Lowest level of a quantum-well structure with 100 meV barriers

In this cross-section the outer rectangles reach to infinity. The inner columns are 3, 4 and 6 nm wide, and the inner rows, from the top, 5 and 5 nm high.

  1    2    3    4    5
 [6]  [7]  [8]  [9] [10]
 11  [12] [13] [14]  15
 16   17  [18]  19   20

Brackets mark the well material, with V = 0 and effective mass m = 0.06. Elsewhere V = 100 meV and m = 0.067. Bound the lowest level E of −∇·c∇ + V in the plane, where c = (38.1/m) meV·nm², and its binding energy below the continuum of the quantum wells. Where is the coarse lower bound's slack?

Bounds, including those on the binding energy, are rounded outwards (lower ones down, upper ones up). Gaps and binding energies come from the printed bounds.

In meV and nm, c = 635.0 in the well and 568.7 outside. Motion along any one column or row costs at least that line's one-dimensional lowest level ε.

line | well widths | ε ≥
column 1, 6, 11, 16 | 5 nm | 53.3
column 2, 7, 12, 17 | 10 nm | 25.9
column 3, 8, 13, 18 | unbounded | 0
column 4, 9, 14, 19 | 10 nm | 25.9
column 5, 10, 15, 20 | 5 nm | 53.3
row 1, 2, 3, 4, 5 | no well | 100
row 6, 7, 8, 9, 10 | unbounded | 0
row 11, 12, 13, 14, 15 | 13 nm | 18.3
row 16, 17, 18, 19, 20 | 4 nm | 62.8

The outermost lines put the continuum's edge between 53.3366 and 53.3367. With ε as the potential along the other axis, and the smaller c throughout, the adiabatic bound is E ≥ 27.5 by columns and 30.7 by rows. Hard walls around a 13×10 nm rectangle give E ≤ 635.0×269π²/16900 ≤ 99.8, too high to show binding.

Hersch's method gives each shared border its own number p, and adds p∫ψ² over that border to the energy on one side and −p∫ψ² on the other, which changes nothing in total. Each rectangle then separates into intervals with these Robin coefficients at their ends (c∂ψ/∂n + pψ = 0), and E is at least the lowest rectangle's level. The table gives each interval's two coefficients and its ground state, with rounded constants and coordinates measured within the rectangle, and adds up the exact levels, each rounded down.

rectangle | x ends: ground state | y ends: ground state | level ≥
1 | (open, −56): exp(0.0985x) | (−183, open): exp(−0.322y) | 100 − 5.6 − 58.9 = 35.5
2 | (56, −31): cos(0.0943x − 0.81) | (−199, open): exp(−0.350y) | 100 + 5.0 − 69.7 = 35.3
3 | (31, 6): cos(0.124x − 0.41) | (−204, open): exp(−0.359y) | 100 + 8.8 − 73.2 = 35.6
4 | (−6, 59): cos(0.110x + 0.096) | (−201, open): exp(−0.353y) | 100 + 6.8 − 71.1 = 35.7
5 | (−59, open): exp(−0.104x) | (−182, open): exp(−0.320y) | 100 − 6.2 − 58.3 = 35.5
6 | (open, −86): exp(0.135x) | (106, 183): cos(0.273y − 0.55) | −11.7 + 47.1 = 35.4
7 | (86, −42): cos(0.115x − 0.87) | (6, 199): sin(0.207(5−y) + 0.58) | 8.3 + 27.1 = 35.4
8 | (42, 8): cos(0.136x − 0.45) | (−8, 204): sin(0.193(5−y) + 0.54) | 11.7 + 23.6 = 35.3
9 | (−8, 89): cos(0.124x + 0.10) | (0, 201): cos(0.201y) | 9.7 + 25.6 = 35.3
10 | (−89, open): exp(−0.140x) | (112, 182): cos(0.275y − 0.57) | −12.5 + 48.0 = 35.5
11 | (open, −160): exp(0.281x) | (112, −106): sinh(0.184y + 1.7) | 100 − 45.1 − 19.4 = 35.5
12 | (160, −56): sin(0.167x + 0.58) | (133, −6): cos(0.168y − 0.90) | 17.6 + 17.8 = 35.4
13 | (56, 16): cos(0.163x − 0.50) | (109, 8): cos(0.172y − 0.79) | 16.7 + 18.7 = 35.4
14 | (−16, 158): sin(0.145(6−x) + 0.53) | (161, 0): cos(0.187(5−y)) | 13.3 + 22.2 = 35.5
15 | (−158, open): exp(−0.278x) | (138, −112): sinh(0.190y + 1.1) | 100 − 43.9 − 20.6 = 35.5
16 | (open, −155): exp(0.273x) | (open, −112): exp(0.197y) | 100 − 42.3 − 22.1 = 35.6
17 | (155, −141): sinh(0.241x + 1.4) | (open, −133): exp(0.234y) | 100 − 33.0 − 31.2 = 35.8
18 | (141, 106): cos(0.292x − 0.65) | (open, −109): exp(0.172y) | 54.2 − 18.8 = 35.4
19 | (−106, 132): sinh(0.181(6−x) + 1.0) | (open, −161): exp(0.283y) | 100 − 18.7 − 45.6 = 35.7
20 | (−132, open): exp(−0.232x) | (open, −138): exp(0.243y) | 100 − 30.7 − 33.5 = 35.8

Hence E ≥ 35.3, set by rectangles 2, 8 and 9. Subdividing tightens this. Each row below uses the optimal p on its grid for the lower bound, and Rayleigh–Ritz with piecewise biquadratic functions for the upper one. Those end in exponential tails.

parts per inner side | per open side | numbers p | lower | upper | gap/binding | time
1 | 1 | 31 | 35.53 | 36.82 | 7.4% | 6 ms
2 | 2 | 142 | 35.88 | 36.16 | 1.6% | 20 ms
4 | 4 | 604 | 35.982 | 36.022 | 0.23% | 40 ms
8 | 8 | 2488 | 36.0054 | 36.0150 | 0.055% | 0.1 s
16 | 17 | 10676 | 36.0119 | 36.0143 | 0.014% | 1.0 s

It binds by 17.3223 to 17.3248 meV (the table divides by the first), where the adiabatic bound allows 22.7 and the certificate 18.1.

With undivided rectangles, the best p makes all 20 levels equal, and their Lagrange multipliers act as probabilities. On the best trial state the 20 inequalities have a total slack of 36.0143 − 35.53 ≈ 0.48. The shares, uncertified, are:

rectangle | multiplier | trial probability | slack
14 | 15.6% | 15.4% | 9.1%
9 | 15.0% | 15.4% | 5.8%
13 | 14.8% | 15.0% | 2.7%
8 | 12.4% | 13.0% | 0.5%
7 | 6.2% | 6.5% | 3.2%
12 | 6.4% | 6.3% | 5.0%
6 | 5.4% | 4.9% | 10.9%
18 | 5.1% | 4.7% | 5.6%
10 | 5.1% | 4.5% | 9.1%
19 | 2.6% | 2.7% | 13.1%
11 | 2.1% | 2.2% | 15.4%
15 | 1.8% | 1.9% | 13.4%
4 | 1.7% | 1.8% | 0.1%
3 | 1.3% | 1.4% | <0.1%
17 | 1.4% | 1.4% | 3.0%
1 | 0.9% | 0.8% | 1.3%
2 | 0.7% | 0.8% | <0.1%
5 | 0.9% | 0.7% | 1.0%
the other two together | 0.6% | 0.6% | 0.8%